Three different atoms in a one-dimensional trap

Atoms A, B and C of masses 1, 4 and 6 move on a continuous line, each in a harmonic trap with ħ = ω = 1. Pairs repel by gδ(x − x′), with g(AB) = 1, g(AC) = 1 and g(BC) = 5. E is the lowest level of odd parity of the internal motion, without the centre of mass's ½.

Bounds are rounded outwards (lower ones down, upper ones up). Gaps come from the printed numbers.

In mass-scaled coordinates this is a plane oscillator, where a pair of reduced mass μ makes a δ line of strength γ = g√μ: 1√(4/5) = 0.89443 for AB, 1√(6/7) = 0.92582 for AC and 5√(12/5) = 7.7460 for BC. Each ordering fills a wedge of angle φ, with cos²φ = (4/5) × (6/7)/1² = 24/35 (34.10°) for BAC, cos²φ = (4/5) × (12/5)/4² = 3/25 (69.73°) for ABC and cos²φ = (6/7) × (12/5)/6² = 2/35 (76.17°) for ACB. Free levels are 2, 2, 4, 4, 4, 4, 6, 6, …, and hard cores on all three pairs give 1 + 180°/76.17° in ACB, so 2 ≤ E ≤ 3.364.

In the free states with (1, 0) and (0, 1) quanta along and across AB, √π V = 0.89443 × [[1, 0], [0, 0]] + 0.92582 × [[24/35, 0.4642], [0.4642, 11/35]] + 7.7460 × [[3/25, −0.3250], [−0.3250, 22/25]] ≈ [[2.459, −2.088], [−2.088, 7.107]], with eigenvalues 1.659 and 7.907, so first order estimates 2 + 1.659/√π = 2.936.

Weinstein weakens each line by letting it act on only n Hermite modes. With G their free resolvent, each negative eigenvalue of 1/γ + G(ε) is a level lifted above ε. Take ε = 2.66 and the mode x exp(−x²/2), which leaves 1.16 for the motion across. On one line G = Γ(−0.33)/2Γ(0.17) = −0.3747. Between lines whose directions differ by θ, √π G = Σⱼ C(2j, j) 4⁻ʲ cos²ʲ⁻¹θ (cos²θ − 2j sin²θ)/(2j + 2 − ε):
AB and AC, θ = 34.10°: √(24/35) × [−1/0.66 + (1/35)/1.34 − (36/245)/3.34 − (216/1225)/5.34 − 0.161/7.34 + …], so the whole series gives G = −0.7635
AB and BC, θ = 69.73°: √(3/25) × [−1/0.66 − (41/50)/1.34 − (153/1000)/3.34 − 0.0232/5.34 − 0.00327/7.34 + …], so G = −0.4256
AC and BC, θ = 180° − 76.17°: −√(2/35) × [−1/0.66 − (32/35)/1.34 − (39/490)/3.34 − (1/175)/5.34 − 0.000382/7.34 + …], so G = 0.2997.
On AB, AC and BC, 1/γ + G = [[1.1180 − 0.3747, −0.7635, −0.4256], [−0.7635, 1.0801 − 0.3747, 0.2997], [−0.4256, 0.2997, 0.1291 − 0.3747]], with eigenvalues −0.404, −0.022 and 1.63. Of two free levels under 2.66, none can stay, so E ≥ 2.66. At 2.71, [[0.813, −0.714, −0.410], [−0.714, 0.775, 0.289], [−0.410, 0.289, −0.176]] lifts one of two, too few.

Rayleigh–Ritz with polynomials in each wedge's polar coordinates gives upper bounds. Gaps are relative to the shift from 2, about 0.675.
n | trial functions | lower | upper | gap | time
1 | 6 | 2.66 | 2.78 | 18% | 0.12 s
2 | 18 | 2.6742 | 2.6760 | 0.27% | 0.13 s
4 | 60 | 2.674681 | 2.674752 | 0.011% | 0.17 s
8 | 126 | 2.674739 | 2.674750 | 0.0016% | 0.26 s
16 | 270 | 2.6747480 | 2.6747498 | 0.00027% | 0.57 s
32 | 432 | 2.67474941 | 2.67474973 | 4.7×10⁻⁵% | 1.5 s
So 2.67474941 ≤ E ≤ 2.67474973. Eight modes give 2.330 without AB (whose trial ⟨V⟩ is 0.191), 2.287 without AC (whose trial ⟨V⟩ is 0.256) and 2.063 without BC (whose trial ⟨V⟩ is 0.002).

The same methods enclose the other low levels of this symmetry.
level | free | bounds (lower at n = 8) | all cores hard
second | 2 | [3.016104, 3.016132] | 1 + 180°/69.73° ≈ 3.581 in ABC
third | 4 | [4.269204, 4.269208] | 3 + 180°/76.17° ≈ 5.363 in ACB
fourth | 4 | [4.633117, 4.633148] | 3 + 180°/69.73° ≈ 5.581 in ABC
fifth | 4 | [4.967771, 4.967870] | 1 + 360°/76.17° ≈ 5.726 in ACB
sixth | 4 | [5.147778, 5.147780] | 1 + 360°/69.73° ≈ 6.163 in ABC

Scaling all couplings:
g(AB), g(AC), g(BC) | lower at n = 16 | upper
0.1, 0.1, 0.5 | 2.0907045 | 2.0907046
0.5, 0.5, 2.5 | 2.3984980 | 2.3984985
2, 2, 10 | 2.9752510 | 2.9752551
10, 10, 50 | 3.2820718 | 3.2820811